Casimir bounds for Fe₁₁ as an 11-site fragment of the body-centred cubic lattice

All 11 sites are Fe³⁺ (s = 5/2). H = Σ J Sᵢ·Sⱼ over 14 bonds (model values, cm⁻¹):
J = 40 on 7–8, 7–9, 7–10
J = 10 on 1–3, 1–4, 2–3, 2–4, 3–5, 3–6, 4–6, 5–7, 8–11, 9–11, 10–11
Bound E₀, the lowest of its 3.6×10⁸ energies, by splitting H into solvable pieces.

Bounds are rounded outwards (lower ones down, upper ones up). Gaps, the slack and its shares come from the printed numbers.

If H is a sum of pieces, E₀ is at least the sum of their lowest eigenvalues. S(A) sums the spins on the sites A, so S(A)² = Σ s(s+1) + 2Σ Sᵢ·Sⱼ. Two such spins of sizes a and b, coupled to c (written a ⊗ b → c), have S(A)·S(B) = [c(c+1) − a(a+1) − b(b+1)]/2. Images are under the 36 symmetries generated by (2 6), (1 2), (9 10) and (8 9).

Minimizing each bond, E₀ ≥ −11×10×(5/2)×(5/2 + 1) − 3×40×(5/2)×(5/2 + 1) = −2012.5. That would need S₃·S(1,2,5,6) = −4×8.75 = −35, below its minimum −27.5.

A star is a site with some of its neighbours. A linear program shares the couplings among stars:
  10 S₃·S(1,2,5,6) ≥ −10×(5/2)×(10 + 1) = −275
  10 S₇·S(5,8,9,10) ≥ −10×(5/2)×(10 + 1) = −275
  10 S₄·S(1,2,6) ≥ −10×(5/2)×(15/2 + 1) = −212.5
  30 S₇·S(8,9,10) ≥ −30×(5/2)×(15/2 + 1) = −637.5
  10 S₁₁·S(8,9,10) ≥ −10×(5/2)×(15/2 + 1) = −212.5
Pairs in several pieces get their full J: 30 + 10 = 40 on 7–8. So E₀ ≥ −275 − 275 − 212.5 − 637.5 − 212.5 = −1612.5. Bicliques such as S(3,4)·S(1,2,6) gain nothing.

Any state's mean energy bounds E₀ from above. A collinear state with 3, 4, 7, 11 down satisfies every bond and gives −3×250 − 11×62.5 = −1437.5. In a coupled state Sᵢ acts as gᵢS(A) (projection theorem), with g = 1 at first. Joining A to B adds the energy K times the product S(A)·S(B), where K = Σ J gᵢgⱼ over the bonds between them:
  Align S(1,2,6) to 15/2: g = 1/3.
  Align S(7,11) to 5: g = 1/2.
  Align S(8,9,10) to 15/2: g = 1/3.
  S(1,2,6) with S₄, 15/2 ⊗ 5/2 → 5: product (30 − 63.75 − 8.75)/2 = −21.25, K = 3×10×(1/3) = 10, energy −212.5; g scales by (63.75 − 21.25)/30 = 17/12 and −5/12.
  S(1,2,4,6) with S₅, 5 ⊗ 5/2 → 15/2: product (63.75 − 30 − 8.75)/2 = 12.5, K = 0, energy 0; g scales by (30 + 12.5)/63.75 = 2/3 and 1/3.
  S(7,11) with S(8,9,10), 5 ⊗ 15/2 → 5/2: product (8.75 − 30 − 63.75)/2 = −42.5, K = 3×40×(1/3)×(1/2) + 3×10×(1/3)×(1/2) = 25, energy −1062.5; g scales by (30 − 42.5)/8.75 = −10/7 and 17/7.
  S(1,2,4,5,6) with S₃, 15/2 ⊗ 5/2 → 5: product (30 − 63.75 − 8.75)/2 = −21.25, K = 3×10×(17/54) + 10×(1/3) = 115/9, energy −9775/36; g scales by (63.75 − 21.25)/30 = 17/12 and −5/12.
  S(1…6) with S(7…11), 5 ⊗ 5/2 → 15/2: product (63.75 − 30 − 8.75)/2 = 12.5, K = 10×(−5/7)×(17/36) = −425/126, energy −10625/252.
So E₀ ≤ −212.5 − 1062.5 − 9775/36 − 10625/252 = −66725/42, with S = 15/2.

method | certified E₀ | relative gap to −1598.66
14 bonds | ≥ −2012.5 | 26%
+ 37 stars | ≥ −1612.5 | 0.87%
+ 8 bicliques | ≥ −1612.5 | 0.87%
+ mixtures of S(A)², S(B)², S(A)·S(B) on pairs, ≤ 6 connected sites, stars or bicliques (0.1 s) | ≥ −1612.5 | 0.87%
SDP, ⟨O†O⟩ ≥ 0 for O linear in the spins (23 moments, <0.1 s) | ≥ −2012.6 | 26%
SDP, O quadratic (356 moments, 0.3 s) | ≥ −1599.02 | 0.023%
collinear | ≤ −1437.5 | 10%
coupled | ≤ −1588.6 | 0.63%
matrix-product state (80 multiplets kept, S = 15/2, 2 s) | ≤ −1598.66 | 0

Uncertified ⟨Sᵢ·Sⱼ⟩, averaged over images, in the matrix-product state (coupled state in brackets): −6.87 (−6.69) on 1–3, −7.07 (−7.08) on 1–4, −6.66 (−7.08) on 3–5, −5.62 (−4.22) on 5–7, −7.05 (−7.08) on 7–8, −7.05 (−7.08) on 8–11. The last split's slack, −1598.66 + 1612.5 = 13.84, divides among its pieces by how far their means in that state (from unrounded correlations) exceed their minima:
piece | mean | minimum | share with images
10 S₇·S(5,8,9,10) | −267.76 | −275 | 52%
30 S₇·S(8,9,10) | −634.7 | −637.5 | 20%
10 S₃·S(1,2,5,6) | −272.8 | −275 | 16%
10 S₁₁·S(8,9,10) | −211.45 | −212.5 | 8%
10 S₄·S(1,2,6) | −211.97 | −212.5 | 4%